Temple and Lehmann bounds for a power plus a logarithm in the p wave

In the continuum in three dimensions, H = −∇² + V(r) (ħ = 1, mass ½), with V(r) = ln r − 1/r. Bound the lowest level E with ℓ = 1, using N-term polynomials in r times r² e^(−0.8r) or in r² times r² e^(−0.15r²) as reduced radial functions. Errors are relative to the kinetic energy.

Bounds are rounded outwards (lower ones down, upper ones up), and Temple's parameter ρ is rounded down. Errors and the gap come from the printed numbers.

Temple's bound, E ≥ ⟨H⟩ − σ²/(ρ − ⟨H⟩) with σ² = ⟨H²⟩ − ⟨H⟩², follows from (H − E)(H − ρ) ≥ 0. It needs a ρ above ⟨H⟩ and no higher than the rest of this sector's spectrum. Interval arithmetic shows V ≥ 2.3244 − 4.76/r. That Coulomb potential, a constant plus −b/r with b = 4.76, adds −b²/(2n + 4)² to that constant for n nodes. It therefore has its second level at 2.3244 − (4.76/6)² ≈ 1.6950, so take ρ = 1.69. For reference, node counting gives 1.258846966 < E < 1.258846967, with a kinetic energy near 0.709. The tables give the N-term Ritz upper bound, that state's variance and Temple bound, and Lehmann's lower bound. Brackets give errors from the middle of the node count's interval.

For u = r² e^(−0.8r), Hu/u = 2.2/r − 0.64 + ln r. ⟨1/r⟩ = 2/5 = 0.4 and ⟨ln r⟩ ≈ 1.036114, so ⟨H⟩ ≈ 1.276114. The square is 4.84/r² − 2.816/r + 0.4096 + ln²(r) + 4.4 ln(r)/r − 1.28 ln r, so ⟨H²⟩ ≈ 1.032533 − 1.126400 + 0.409600 + 1.294855 + 1.383561 − 1.326226 ≈ 1.667923 and σ² ≈ 0.039456. Temple subtracts 0.039456/0.41389 ≈ 0.09533.
With u normalized and ru added, the matrices of 1, H and H² are S ≈ [[1, 3.125], [3.125, 11.7188]], H ≈ [[1.27611, 4.06286], [4.06286, 16.8138]] and G ≈ [[1.66792, 5.28668], [5.28668, 25.2999]]. From the unrounded entries, Ritz's equation is λ² − 3.26423λ + 2.53418 ≈ 0. Lehmann's bound, the best Temple bound in the span, is the root below ρ of det(G − ρH − λ(H − ρS)), here λ² − 4.45193λ + 3.94300 ≈ 0.
N | Ritz | its σ² | its Temple bound | Lehmann
1 | 1.2762 (2.4%) | 0.0395 | 1.180 (11%) | 1.180 (11%)
2 | 1.2721 (1.9%) | 0.0569 | 1.135 (17%) | 1.220 (5.5%)
3 | 1.2623 (0.49%) | 0.0125 | 1.233 (3.6%) | 1.2502 (1.2%)
4 | 1.259026 (0.025%) | 0.000400 | 1.25809 (0.11%) | 1.25839 (0.064%)
6 | 1.2588562 (0.0013%) | 0.0000732 | 1.25868 (0.024%) | 1.258785 (0.0087%)
8 | 1.258847061 (0.000013%) | 2.88×10⁻⁶ | 1.2588403 (0.00094%) | 1.2588424 (0.00064%)
At N = 8 (0.1 s), the Ritz state's innermost 1% of probability carries 91% of σ², and its outermost 1% carries 3%. The node count's ρ = 1.904 would take Lehmann's bound to 1.2588442 (0.00039%).

For u = r² e^(−0.15r²), Hu/u = −1/r + 1.5 − 0.09r² + ln r. ⟨1/r⟩ = 2√30/(15√π) ≈ 0.412026, ⟨r²⟩ = 25/3 ≈ 8.33333 and ⟨ln r⟩ ≈ 0.953565, so ⟨H⟩ ≈ 1.291539. The square is 1/r² − 3/r + 2.25 + 0.18r − 0.27r² + 0.0081r⁴ + ln²(r) − 2 ln(r)/r + 3 ln r − 0.18r² ln r, so ⟨H²⟩ ≈ 0.200000 − 1.236077 + 2.250000 + 0.494431 − 2.250000 + 0.787500 + 1.031875 − 0.670266 + 2.860694 − 1.730347 ≈ 1.73781 and σ² ≈ 0.06974. Temple subtracts 0.06974/0.3985 ≈ 0.1750.
Adding r²u gives S ≈ [[1, 8.33333], [8.33333, 97.2222]], H ≈ [[1.29154, 10.6162], [10.6162, 146.489]] and G ≈ [[1.73781, 13.9277], [13.9277, 243.184]]. From the unrounded entries, Ritz's equation is λ² − 3.42428λ + 2.75374 ≈ 0. Lehmann's is λ² − 3.68939λ + 2.87679 ≈ 0.
N | Ritz | its σ² | its Temple bound | Lehmann
1 | 1.292 (4.7%) | 0.0697 | 1.116 (20%) | 1.116 (20%)
2 | 1.291 (4.5%) | 0.0684 | 1.119 (20%) | 1.119 (20%)
3 | 1.2645 (0.80%) | 0.0287 | 1.197 (8.7%) | 1.206 (7.5%)
4 | 1.2641 (0.74%) | 0.0272 | 1.200 (8.3%) | 1.207 (7.3%)
6 | 1.2606 (0.25%) | 0.0151 | 1.225 (4.8%) | 1.229 (4.2%)
8 | 1.25964 (0.11%) | 0.00990 | 1.236 (3.2%) | 1.238 (2.9%)
At N = 8 (0.9 s), the Ritz state's innermost 1% of probability carries 68% of σ², and its outermost 1% carries 3%.

With ρ = 1.69, the tables give at best 1.2588424 ≤ E ≤ 1.258847061, a gap of 0.00066%.